Two qubits, and one mode with transverse coupling

With Pauli matrices X, Y, Z and an untruncated oscillator a, in units of a's quantum,
H = 0.25(Z₁ + Z₂) + a†a + 0.5(X₁ + X₂)(a + a†).
Bound the ground energy E from below, by sums of squares and by constraints on the ground state's moments.

Bounds are rounded outwards (lower ones down, upper ones up). Gaps and percentages come from the printed numbers, unless stated otherwise.

H is real and commutes with Z₁Z₂(−1)^(a†a) and the relabelling (2 → 1, 1 → 2). A Ritz state with up to 12 quanta gives E ≤ −1.10556341, which is S ≈ 0.606 below the uncoupled level at −0.500. Dropping the square A†A with A = 0.5(X₁ + X₂) + a leaves −0.5 + 0.25(Z₁ + Z₂) − 0.5X₁X₂, so E ≥ −1.2072, a gap of 0.17 S.

Any other squares A†A may be dropped too, if what remains acts on the qubits alone. Letting A combine a, a† and qubit operators of the same symmetry gives −1.1266, closing 79% of that gap. Further terms in A, the best pair first, with the runners-up in brackets:
X₁X₂a and X₁X₂a†: −1.1075, 98% closed (in their place, the pair with Z₁Z₂a would reach about −1.1174 and that with Y₁Y₂a −1.1183).
Y₁Y₂a and Y₁Y₂a†: −1.10589, 99.7% closed (in their place, the pair with Z₁Z₂a would reach about −1.10589 and that with (Z₁a + Z₂a) −1.10746).

Pruned and rounded, such a certificate is H = R + Σ Qᵢⱼvᵢ†vⱼ, with Q positive semidefinite and given by its lower triangle:
v = (X₁ + X₂, i(Y₁ + Y₂), X₁Z₂ + Z₁X₂, a, a†),
Q = [0.264; −0.073, 0.067; 0.022, −0.047, 0.039; 0.464, −0.045, −0.034, 0.967; 0.036, −0.045, 0.034, 0, 0.033].
Expanding reproduces H's terms with oscillators, here up to adjoints and relabelling:
X₁a: 0.464 + 0.036 = 0.5
a†a: 0.967 + 0.033 = 1
iY₁a: 0.045 − 0.045 = 0
X₁Z₂a: −0.034 + 0.034 = 0
What remains is R = −0.773 + 0.06(Z₁ + Z₂) − 0.34X₁X₂ − 0.212Y₁Y₂ − 0.188Z₁Z₂, whose lowest eigenvalue gives E ≥ −1.137. This short version closes 69% of the first gap.

Allowing every A that is linear in the oscillator is the same as minimizing ⟨H⟩ over moments of degree 2 with all ⟨A†A⟩ ≥ 0, and gives −1.10588. An eigenstate also has ⟨[H, O]⟩ = 0, which that optimum violates. For example, with shares from unrounded bounds:
[H, X₁a] = −0.5 − 0.5X₁X₂ − X₁a + 0.5iY₁a has the mean 0.0016. Imposed alone, it closes under 1% of what is left.
[H, iY₁Z₂a] = 0.5(Y₁Y₂ − Z₁Z₂) + 0.5X₁Z₂a − iY₁Z₂a + Y₁Y₂a² + Y₁Y₂a†a − Z₁Z₂a² − Z₁Z₂a†a has the mean 0.0016. Imposed alone, it closes under 1% of what is left.
[H, X₁X₂a²] = −X₁a − X₂a − 2X₁X₂a² + 0.5i(X₁Y₂a² + Y₁X₂a²) has the mean −2.9e-4. Imposed alone, it closes under 1% of what is left.
A ground state has ⟨O†[H, O]⟩ ≥ 0 as well, since O cannot lower its energy. One case limits the fourth moment:
O = a²: ⟨X₁a†²a + X₂a†²a + 2a†²a²⟩ ≤ 0.

In the table O runs over the products whose commutator fits the degree, and ⟨Oᵢ†[H, Oⱼ]⟩ is a positive matrix.
constraints | moments | lower bound | gap/S | time
degree 2: squares | 19 | −1.10588 | 5.2e-4 | 8 ms
and [H, O] | 19 | −1.10585 | 4.7e-4 | 10 ms
and O†[H, O] | 19 | −1.10585 | 4.7e-4 | 20 ms
degree 4: squares alone | 44 | −1.10588 | 5.2e-4 | 20 ms
and O†[H, O] for O = a² | 44 | −1.105575 | 1.9e-5 | 20 ms
and [H, O] | 44 | −1.1055710 | 1.3e-5 | 20 ms
and O†[H, O] | 44 | −1.10556405* | 1.1e-6 | 80 ms
*Proved, but the solver was too inaccurate to tell whether these constraints give more.
Squares of degree 4 alone gain nothing, as their quartic terms cannot cancel. The solver's residuals are bounded with the ground state's ‖aᵏψ‖ ≤ 1, which follows from taking those powers for O. Maximizing ⟨H⟩ under the last row's constraints gives E ≤ −1.1055630 with no trial state.

With ⟨H⟩ held below the Ritz bound, the sixth row encloses these moments of the equal mixture of ground states:
moment | first row's optimum (uncertified) | proved
⟨Z₁⟩ | −0.412 | [−0.4117, −0.4114]
⟨X₁a⟩ | −0.849 | [−0.8492, −0.8489]
⟨a²⟩ | 0.849 | [0.8489, 0.8492]
⟨a†a⟩ | 0.799 | [0.7981, 0.7985]